The best shape of cluster for the t–J model on the stacked Lieb lattice at n = 5/9

Spin-½ electrons move on an infinite three-dimensional lattice with sites A, B and C in each cell, and the operators c are projected so that no site is doubly occupied. Each cell's bonds, with the far end's cell offset in brackets, are of three types:
  α: A–B, A–C, B–A(1,0,0), C–A(0,1,0), with t = 1, J = 1
  β (between layers): A–A(0,0,1), with t = 0.5, J = 0.25
  γ (between layers): B–B(0,0,1), C–C(0,0,1), with t = 0.5, J = 0.25
Coordination numbers are 6 for A, and 4 for B and C.

  H = Σ_bonds [−t T_ij + J(S_i·S_j − (1/4) n_i n_j)],

with T_ij = Σ_σ (c†_iσ c_jσ + h.c.), n_i = n_i↑ + n_i↓ and S_i the spin at i. There are n = 5/9 electrons per site, or 5/3 per cell, and e is the ground-state energy per site.

Which of these clusters of five sites gives the highest lower bound on e? Sites are named by position, so B100 is site B of cell (1,0,0).
  (a) A000 A001 A002 B002 B003
  (b) A000 A001 B001 B002 B003
  (c) A000 B000 B001 A101 A102
  (d) A000 B000 A001 C001 C002
  (e) A001 B001 B002 A100 A101
  (f) A000 A001 B001 C001 B002
  (g) A000 B000 A001 B001 A002
  (h) A000 B000 A001 B001 A100
  (i) A000 B000 C000 A001 B001

Bounds are rounded outwards (lower ones down, upper ones up). Gaps come from the printed numbers.

Averaging a ground state over the lattice's symmetries keeps its energy and gives equivalent terms equal means. The equivalent sites are B ~ C. So if a cluster operator h has the same total coefficient, for each type of term, as one cell of H − μ Σ n_i, then 3e − (5/3)μ = ⟨h⟩, which is at least the lowest level λ of h over all sectors of particle number and Sᶻ. Each bound has its own best μ, and a cluster's means refer to a mixture of the lowest states of h with the right density. A cell has four α bonds, one β bond and two γ bonds, so with the sites numbered as listed, equal weights are:
cluster | bonds | shape | weight of a bond (α, β, γ) | of a site (A, B)
(a) | α 34, β 12 23, γ 45 | path | 4, 1/2, 2 | 1/3, 1
(b) | α 23, β 12, γ 34 45 | path | 4, 1, 1 | 1/2, 2/3
(c) | α 12 34, β 45, γ 23 | path | 2, 1, 2 | 1/3, 1
(d) | α 12 34, β 13, γ 45 | path | 2, 1, 2 | 1/2, 2/3
(e) | α 12 25, β 45, γ 23 | tree | 2, 1, 2 | 1/3, 1
(f) | α 23 24, β 12, γ 35 | tree | 2, 1, 2 | 1/2, 2/3
(g) | α 12 34, β 13 35, γ 24 | 4-ring, one dangling site | 2, 1/2, 2 | 1/3, 1
(h) | α 12 25 34, β 13, γ 24 | 4-ring, one dangling site | 4/3, 1, 2 | 1/3, 1
(i) | α 12 13 45, β 14, γ 25 | 4-ring, one dangling site | 4/3, 1, 2 | 1/2, 2/3

Upper bounds come from trial states. Uncorrelated sites, filled at random, have energy −475/3888. A Fermi sea with one fixed spin direction on each site (a net spin of 0.28 per site) gives e ≤ −0.7375. Separate rods holding 5/7 of the bonds, in matrix-product states of bond dimension 120, give e ≤ −0.8505. A gap is the distance from a lower bound to −0.8505, relative to the energy −475/3888 + 0.8505 ≈ 0.7283 gained over the uncorrelated sites.

Each bound is at its best μ. N lists the particle numbers in one optimal mixture, with uncertified probabilities.
cluster | equal weights | optimized weights | gap | N | seconds
(a) | −1.6789 | −1.5971 | 103% | 2 (0.26), 3 (0.63), 4 (0.11) | 0.1
(b) | −1.6550 | −1.5836 | 101% | 2 (0.26), 3 (0.69), 4 (0.05) | <0.1
(c) | −1.5475 | −1.5397 | 95% | 2 (0.13), 3 (0.87) | <0.1
(d) | −1.6095 | −1.5664 | 98% | 2 (0.20), 3 (0.80) | <0.1
(e) | −1.4988 | −1.4522 | 83% | 2 (0.17), 3 (0.83) | 0.1
(f) | −1.5077 | −1.4694 | 85% | 2 (0.19), 3 (0.81) | <0.1
(g) | −1.5280 | −1.5238 | 92% | 2 (0.21), 3 (0.79) | <0.1
(h) | −1.4250 | −1.3920 | 74% | 2 (0.19), 3 (0.77), 4 (0.04) | 0.1
(i) | −1.4362 | −1.4165 | 78% | 2 (0.20), 3 (0.80) | 0.1

Cluster (h) is best either way. Reweighting helps (a) most, by 0.0818.

The weights of (a), at μ = −0.87, round to
  h = −4 T_34 − 0.03 T_12 − 0.47 T_23 − T_45 + 4 S_3·S_4 + 0.12 S_1·S_2 + 0.13 S_2·S_3 + 0.5 S_4·S_5 − n_3 n_4 + 0.0675 n_1 n_2 − 0.13 n_2 n_3 − 0.125 n_4 n_5 − 0.01 n_1 − 0.08 n_2 + 0.96 n_3 + 1.51 n_4 + 0.23 n_5.
With 0, 1, 2, … electrons the lowest levels are about 0.00, −2.96, −3.345, −3.341, −3.336, −1.68. The proved minimum gives e ≥ [−3.3449 − 0.87 × 5/3]/3 = −1.5983. A separate certificate, not shown, has less rounded coefficients, and its own minimum over all particle numbers gives −1.5971.

The weights of (i), at μ = −0.59, round to
  h = −2.22 T_12 − 1.25 T_13 − 0.53 T_45 − 0.5 T_14 − T_25 + 1.28 S_1·S_2 + 2.34 S_1·S_3 + 0.38 S_4·S_5 + 0.25 S_1·S_4 + 0.5 S_2·S_5 − 1.28 n_1 n_2 + 0.57 n_1 n_3 − 0.29 n_4 n_5 − 0.0625 n_1 n_4 − 0.125 n_2 n_5 + 0.56 n_1 + 0.03 n_4 + 0.79 n_2 + 0.31 n_3 + 0.08 n_5.
The levels are about 0.00, −2.21, −3.265, −3.266, −3.17, −1.78. The proved minimum gives e ≥ [−3.2663 − 0.59 × 5/3]/3 ≥ −1.4166. A separate certificate with less rounded coefficients gives −1.4165.

For (h), at μ = −0.57, h is the sum over rows of the coefficient times the average of the operators.
operators | equal share | mean at equal shares (uncertified) | optimized coefficient, rounded
T_ij on α bonds, total −4:
  T_12 | 1/3 | 0.65 | −1.98
  T_25 | 1/3 | 0.64 | −1.04
  T_34 | 1/3 | 0.82 | −0.98
S_i·S_j on α bonds, total 4:
  S_1·S_2 | 1/3 | −0.18 | 0.25
  S_2·S_5 | 1/3 | −0.17 | 2.86
  S_3·S_4 | 1/3 | −0.08 | 0.89
n_i n_j on α bonds, total −1:
  n_1 n_2 | 1/3 | 0.26 | −1.74
  n_2 n_5 | 1/3 | 0.30 | 1.69
  n_3 n_4 | 1/3 | 0.12 | −0.95
n_i on A, total 0.57:
  n_1 | 1/3 | 0.62 | 0.28
  n_3 | 1/3 | 0.63 | 0.53
  n_5 | 1/3 | 0.70 | −0.24
n_i on B and C, total 1.14:
  n_2 | 1/2 | 0.57 | 0.56
  n_4 | 1/2 | 0.45 | 0.58
The terms that leave no choice add −0.5 T_13 − T_24 + 0.25 S_1·S_3 − 0.0625 n_1 n_3 + 0.5 S_2·S_4 − 0.125 n_2 n_4.
The levels are about 0.00, −2.19, −3.225, −3.226, −3.231, −2.33. The proved minimum gives e ≥ [−3.2308 − 0.57 × 5/3]/3 = −1.3936. A separate certificate with less rounded coefficients gives −1.3920. Equal weights let ⟨n_2 n_5⟩ exceed ⟨n_3 n_4⟩ by 0.18, and the optimum brings both to about 0.22.

The gap 0.5415 of (h) splits among the terms of H by the difference of their uncertified means:
term | coefficient per site | mean in the bound | in the best trial state | part of the gap
T_ij on α bonds | −4/3 | 0.6621 | 0.4124 | 0.333
T_ij on β bonds | −1/6 | 0.4058 | 0.0810 | 0.054
T_ij on γ bonds | −1/3 | 0.4279 | 0.1514 | 0.092
S_i·S_j on α bonds | 4/3 | −0.1471 | −0.0897 | 0.077
n_i n_j on α bonds | −1/3 | 0.2244 | 0.2898 | −0.022
Four smaller terms, not listed, make up 0.008.

Two shapes can share H, each adding its own λ. Pairing (h) with (i) gives −1.3919, and pairing it with (a), (b), (c), (d), (e), (f) or (g) gains nothing at this precision.

Result: −1.3919 ≤ e ≤ −0.8505, a gap of 74%. The lower bound comes from pairing (h) with (i), by a separate certificate that is not shown. The best mean-field energy found, −0.7375, is too high by 0.1130 to 0.6544.

With J set to zero, the optimized bounds become (a) −1.3831, (b) −1.3830, (c) −1.3411, (d) −1.3613, (e) −1.1711, (f) −1.1959, (g) −1.3327, (h) −1.1370 and (i) −1.1675, so the lead is unchanged.